Using the spin of an open shell in a 2-RDM bound: 5 electrons in 6 orbitals of BSi at 2.00 Å

BSi, with its nuclei 2.00 Å apart along z. We keep 5 electrons in 6 localized ROHF/cc-pVDZ orbitals of the quartet, and freeze the other 14. Filled in the mean field: 1 = σ(B–Si). Half filled: 2 = πx(B–Si), 3 = πy(B–Si), 4 = sp(B). Empty: 5 = πy*(B–Si), 6 = σ*(B–Si).

H = Σ h_pq E_pq + ½ Σ (pq|rs)(E_pq E_rs − δ_qr E_ps), where E_pq = a_p†a_q + b_p†b_q, and a and b annihilate up and down electrons. Our bounds are for this finite model, defined by these rounded integrals, with h_pq = h_qp, (pq|rs) = (qp|rs) = (rs|pq) and all others zero. All energies are in millihartree.
h11 = −2098, h22 = −1534, h33 = −1534, h44 = −1657, h55 = −1439, h66 = −1333, h14 = 44, h16 = −183, h35 = −184, h46 = 48
(11|11) = 492, (11|22) = 355, (11|33) = 355, (11|44) = 377, (11|55) = 361, (11|66) = 417, (22|22) = 322, (22|33) = 294, (22|44) = 293, (22|55) = 296, (22|66) = 329, (33|33) = 322, (33|44) = 293, (33|55) = 320, (33|66) = 329, (44|44) = 464, (44|55) = 336, (44|66) = 330, (55|55) = 346, (55|66) = 338, (66|66) = 400
(12|12) = 50, (13|13) = 50, (14|14) = 59, (15|15) = 32, (16|16) = 74, (23|23) = 14, (24|24) = 14, (25|25) = 9, (26|26) = 19, (34|34) = 14, (35|35) = 91, (36|36) = 19, (45|45) = 28, (46|46) = 40, (56|56) = 24
(11|14) = −45, (11|16) = 76, (11|35) = 63, (11|46) = −19, (22|14) = −24, (22|16) = 22, (22|35) = 12, (22|46) = 4, (33|14) = −24, (33|16) = 22, (33|35) = 11, (33|46) = 4, (44|14) = 50, (44|16) = 51, (44|35) = 90, (44|46) = −65, (55|16) = 38, (55|35) = 36, (55|46) = −11, (66|14) = −45, (66|16) = 39, (66|35) = 17, (66|46) = 1
(12|24) = 3, (12|26) = 1, (13|15) = 29, (13|34) = 3, (13|36) = 1, (13|45) = 21, (13|56) = 29, (14|16) = 8, (14|35) = 37, (14|46) = −28, (15|34) = 13, (15|36) = 15, (15|45) = 20, (15|56) = 15, (16|35) = 58, (16|46) = −33, (24|26) = 5, (34|36) = 5, (34|45) = 15, (34|56) = −2, (35|46) = −41, (36|45) = 1, (36|56) = −1, (45|56) = 8

How cheaply can we narrow the window on the energy E of the lowest quartet, and how much comes from its spin alone? The variational 2-RDM (two-electron reduced density matrix) lower bound, or bootstrap, is a semidefinite program. Its unknowns are the one- and two-body moments (expectation values), and it minimizes ⟨H⟩ under conditions that the true state meets. The moments that it finds, the minimizer, need not be those of any state. They can be taken real, and averaged over spin rotations and the changes of orbitals' signs that leave H unchanged. For an open shell, averaging over rotations makes the program smaller but the bound weaker. We start with the sum rules ⟨N⟩ = 5, ⟨E_pq N⟩ = 5⟨E_pq⟩ and ⟨S²⟩ = 15/4, and with ⟨O†O⟩ ≥ 0 for every O that removes two electrons (the P condition), adds two (Q) or moves one (G). Our plan from the start is to take the state with Sz = S in place of the average over rotations. In the first step we compare that with some cheap conditions, and then we set a target for the gap. At each later step we try further conditions, going on to larger ones, up to a limit, if none gains much. We shortlist them by their results, and from that list keep the cheapest that meets the target, or else the cheapest that gains at least three quarters as much as the best.

For orbital 1, say, α1 = a1†a1, β1 = b1†b1, α1′ = 1 − α1, n1 = E11, m1 = 2 − n1, q1 = n1 − 1, S1 is its spin, and z1 and s1 project on zero and single occupation. A configuration lists the number of electrons in each orbital. The upper bound comes from a trial state, here the lowest quartet eigenvector, at −5598.386. Its main configurations, with their weights rounded down, are 211100 97.0%, 110111 0.71%, 110210 0.55%, 210011 0.36%, 011102 0.28%, 112010 0.25%. Numbers are computed in floating point unless they are called proved. Proved bounds are rounded outwards. Unproved energies and gains can be off by 1 in their last digit, as we round them so that they add up. Working uses the printed numbers, an expectation value given without working uses the unrounded moments, and a 0 may be a small number rounded.

Step 1. P, Q and G give −5608.758, which leaves a gap of 10.372. We show a few of the moments, rounded, in units of 10⁻⁴. We mostly pick ones that differ a lot from the trial state's, or that a test below depends on.
moment | meaning | trial state | minimizer
q2 | excess electrons in πx(B–Si) | 0 | −142
s2 | πx(B–Si) singly occupied | 10000 | 9856
z1 | σ(B–Si) empty | 56 | 188
S1·S2 | spin correlation of σ(B–Si) and πx(B–Si) | 38 | 126
S2·S5 | spin correlation of πx(B–Si) and πy*(B–Si) | 49 | 98
E51E63 | electrons from σ(B–Si) to πy*(B–Si) and from πy(B–Si) to σ*(B–Si) | 252 | −129
E63E54 | electrons from πy(B–Si) to σ*(B–Si) and from sp(B) to πy*(B–Si) | −597 | −1037
Against the trial state, the minimizer changes the terms of H that move no electrons by +13.29. Among the others, it saves most on moving two electrons from σ(B–Si) and πy(B–Si) to πy*(B–Si) and σ*(B–Si) (−3.45), then two electrons from πy(B–Si) and sp(B) to πy*(B–Si) and σ*(B–Si) (−3.37), then a pair from σ(B–Si) to σ*(B–Si) (−3.25).

In this step we search separately for inequalities that involve the total spin, and reserve up to two numbered tests for them, even if other kinds of test promise more. To find the other numbered tests, we scan thousands of simple inequalities at the minimizer, and pick a few that it breaks, favouring short ones with a large estimated gain.

(1) While πx(B–Si) holds one electron, the other orbitals have spin 1 or 2, to make 3/2 in all. Then S2·S = ½(S² + S2² − (S − S2)²) is 5/4 or −¾. So S2·S ≤ (5/4) s2.
⟨S2·S⟩ = ⟨¾ s2 + S1·S2 + S2·S3 + S2·S4 + S2·S5 + S2·S6⟩ = ¾(9856) + 126 + 2450 + 2455 + 98 + 49 = 12570
⟨(5/4) s2 − S2·S⟩ = (5/4)(9856) − 12570 = −250, which is impossible. The trial state gives 0.3.

(2) Let T = S2 + S3, the spin of πx(B–Si) and πy(B–Si), and R = S − T. They must couple to spin 3/2, so T·S = ½(S² + T² − R²) is 0 if T² = 0, and otherwise has these ranges: T² = ¾, −¾ to 5/4; T² = 2, −3/2 to 5/2. So 1 + 2 T² − 2 T·S ≥ 0.
⟨T·R⟩ = ⟨S1·S2 + S2·S4 + S2·S5 + S2·S6 + S1·S3 + S3·S4 + S3·S5 + S3·S6⟩ = 126 + 2455 + 98 + 49 + (−14) + 2461 + (−24) + 20 = 5171
With T·S = T² + T·R, ⟨1 + 2 T² − 2 T·S⟩ = ⟨1 − 2 T·R⟩ = 10000 − 2(5171) = −342, which is impossible. The trial state gives 1.7.

(3) The spin of πx(B–Si) can couple to σ(B–Si) only while that holds one electron, and S1·S2 is −¾ in a singlet and ¼ in a triplet. So S1·S2 ≤ ¼ s1.
⟨¼ s1 − S1·S2⟩ = ¼(132) − 126 = −93, which is impossible. The trial state gives 12.

Erdahl's T1 condition is ⟨O†O + OO†⟩ ≥ 0 for any sum O of products of three annihilators. The three-body terms cancel. T2 is like T1, but for products of a creator followed by two annihilators. T2′ extends T2 by letting each of its two squares add its own single annihilators, on any of the same orbitals, to O. Braces limit O to some orbitals. Three sets in braces give the orbitals for each of O's three factors. Doublet or quartet limits O to that spin. We can ask that a few orbitals have a positive reduced density matrix, with only the electron numbers and spins that the other orbitals can complete. Its higher moments are new unknowns, shared with any other condition on those orbitals.
A condition's cost is its number of Lagrange multipliers: one for an equation or inequality, and r(r + 1)/2 for each spin block with r rows, which makes 2034 for P, Q and G. Its least eigenvalue is that of its matrix at the current minimizer, in the moments' units, with a row for each distinct product of operators. Its gain is the rise in the bound when we add it and solve again. A density matrix has a row for each allowed state. Higher moments are chosen to make the least eigenvalue as large as possible, even where kept conditions share them.
Instead of averaging over rotations, we can take the member |ψ⟩ of the multiplet with Sz = S. Its up and down moments are then separate unknowns, the sum rules say that N↑ − 4, N↓ − 1 and S₊ = Σ a_p†b_p annihilate it, and each block has one change in Sz instead of one spin.
To search for good orbitals for a type of condition, we estimate the gains of many choices, solve with up to three of the most promising, and list the best. Other candidates may just take the orbitals of a numbered test. In all we solve with 14 conditions, and list 10.
condition | cost | least eigenvalue | gain
(3) alone | 1 | – | 0.949
(1) alone | 1 | – | 1.564
(2) alone | 1 | – | 0.953
density matrix of {1,2} | 14 | −47 | 1.050
(2) for every choice of orbitals | 15 | – | 1.147
quartet T1 | 210 | −38 | 0.258
T2′ on {1,2,4} | 606 | −176 | 1.408
T1 on {1,3,4,5,6} | 875 | −140 | 4.937
T1 on {1,6}{1,2,3,4,5}{1,2,3,4,5} | 1171 | −104 | 4.222
P, Q and G for Sz = S | 5772 | – | 10.078
Taking Sz = S gains most in this table, but we put a low cap on the others' cost. Adding all of T1 instead would gain 6.751 at a cost of 2695. As planned, we take Sz = S from now on, and the gap falls to 0.294. We set a target of 0.02.

Step 2. The unit is now 10⁻⁵.
moment | meaning | trial state | minimizer
m1 | holes in σ(B–Si) | 3105 | 3220
n6 | electrons in σ*(B–Si) | 2077 | 2175
α4 − β4 | spin density of sp(B) | 98231 | 98130
α5 − β5 | spin density of πy*(B–Si) | 1963 | 2042
E61E53 | electrons from σ(B–Si) to σ*(B–Si) and from πy(B–Si) to πy*(B–Si) | −11244 | −11491

The negative eigenvalues of the whole T1 matrix, over spin orbitals, add up to −661 in those units, with most weight on products of the orbitals 156 (13%), 145 (10%), 136 (10%) and 346 (10%). Those of T2 add up to −2796, led by 6†15 (4%), 1†36 (4%), 6†16 (4%) and 5†16 (4%).

(4) This tests the amplitude for moving two electrons from σ(B–Si) and πy*(B–Si) to πy(B–Si) and σ*(B–Si) with the T1 operators u = a3a5b6, v = a1a5b5 and w = a4a6b6, writing (u,v) for ⟨u†v + vu†⟩.
(u,u) = ⟨α3α5β6 + α3′α5′β6′⟩ = ⟨1 − α3 − α5 − β6 + α3α5 + α3β6 + α5β6⟩ = 100000 − 98279 − 2393 − 865 + 705 + 377 + 489 = 34
(v,v) = ⟨α1α5β5 + α1′α5′β5′⟩ = ⟨α1′ − α1′α5 − α1′β5 + α5β5⟩ = 857 − 547 − 142 + 305 = 473
(w,w) = ⟨α4α6β6 + α4′α6′β6′⟩ = ⟨1 − α4 − α6 − β6 + α4α6 + α4β6 + α6β6⟩ = 100000 − 98877 − 1310 − 865 + 594 + 782 + 392 = 716
(u,v) = ⟨a3†b6†b5a1⟩ = −117
(u,w) = ⟨a4†a6†a5a3⟩ = −116
(v,w) = 0
For O = 12u + 3v + 2w, (O,O) = 144(34) + 9(473) + 4(716) + 72(−117) + 48(−116) + 12(0) = −1975, which is impossible. The trial state gives 652.

Spin-resolved P, Q and G count only the part of O|ψ⟩ whose spin equals its Sz = M ≥ 0. With O′ = [S₊, O] and O″ = [S₊, O′], its squared norm is ⟨O†O⟩ − ⟨O′†O′⟩/(2M + 2) + ⟨O″†O″⟩/(2(2M + 2)(2M + 3)).
We solve with 14 conditions, and list 9.
condition | cost | least eigenvalue | gain
(4) with any coefficients | 6 | −13 | 0.009
density matrix of {1,4,6} | 109 | – | 0.020
T2 on {1,2} | 116 | −0.29 | 0.000
T2′ on {1,2} | 216 | −0.29 | 0.000
T2 on {4,6}†{1,6}{3,5} | 672 | −17 | 0.003
spin-resolved Q | 906 | 0 | 0.000
spin-resolved P | 906 | 0 | 0.000
T1 on {3,6}{5,6}{1,3,4,5} | 926 | −87 | 0.161
spin-resolved G | 3960 | −7.3 | 0.032
We keep T1 on {3,6}{5,6}{1,3,4,5}, and the gap falls to 0.133.

Step 3.
moment | meaning | trial state | minimizer
n5 | electrons in πy*(B–Si) | 2646 | 2702
n6 | electrons in σ*(B–Si) | 2077 | 2130
α4 − β4 | spin density of sp(B) | 98231 | 98182
α5 − β5 | spin density of πy*(B–Si) | 1963 | 2018
E53E64 | electrons from πy(B–Si) to πy*(B–Si) and from sp(B) to σ*(B–Si) | 5963 | 6119

The negative eigenvalues of T1 add up to −220, led by 145 (14%), 346 (11%), 156 (9%) and 366 (9%). Those of T2 add up to −1025, led by 1†36 (6%), 6†15 (6%), 6†16 (3%) and 5†36 (3%).

We solve with 13 conditions, and list 8.
condition | cost | least eigenvalue | gain
density matrix of {1,4,6} | 109 | – | 0.006
T2 on {2,4} | 116 | −0.19 | 0.000
T2′ on {2,4} | 216 | −0.19 | 0.000
T1 on {1,6}{3,5}{1,4,6} | 548 | −64 | 0.132
T1 on {1,4,5,6} | 620 | −25 | 0.019
spin-resolved P | 906 | 0 | 0.000
spin-resolved Q | 906 | 0 | 0.000
spin-resolved G | 3960 | −5.1 | 0.015
We keep T1 on {1,6}{3,5}{1,4,6}, and the gap falls to 0.001.

That meets the target. All three spin-resolved conditions, in place of our additions, would leave 0.262. Leaving out each addition in turn would lose 0.004 and 0.132. So T1 on {3,6}{5,6}{1,3,4,5}, the costliest that the target can spare, could now be dropped, which would save 926 and leave a gap of 0.005. For comparison, P, Q and G for Sz = S would leave 0.000 with all of T1 at a cost of 8610, or 0.000 with all of T2′ at a cost of 109632.

For the conditions that we kept, the Lagrange multipliers write H as a constant plus terms with nonnegative expectation values (a sum-of-squares certificate, too long to print). Rounding them and the trial state, checking in exact arithmetic and rounding the result outwards proves −5598.387 ≤ E ≤ −5598.385.
Evaluating the certificate in the trial state shows where the remaining gap is, rounded so as to add up: 0.001 in P. The other conditions have under 0.001 each.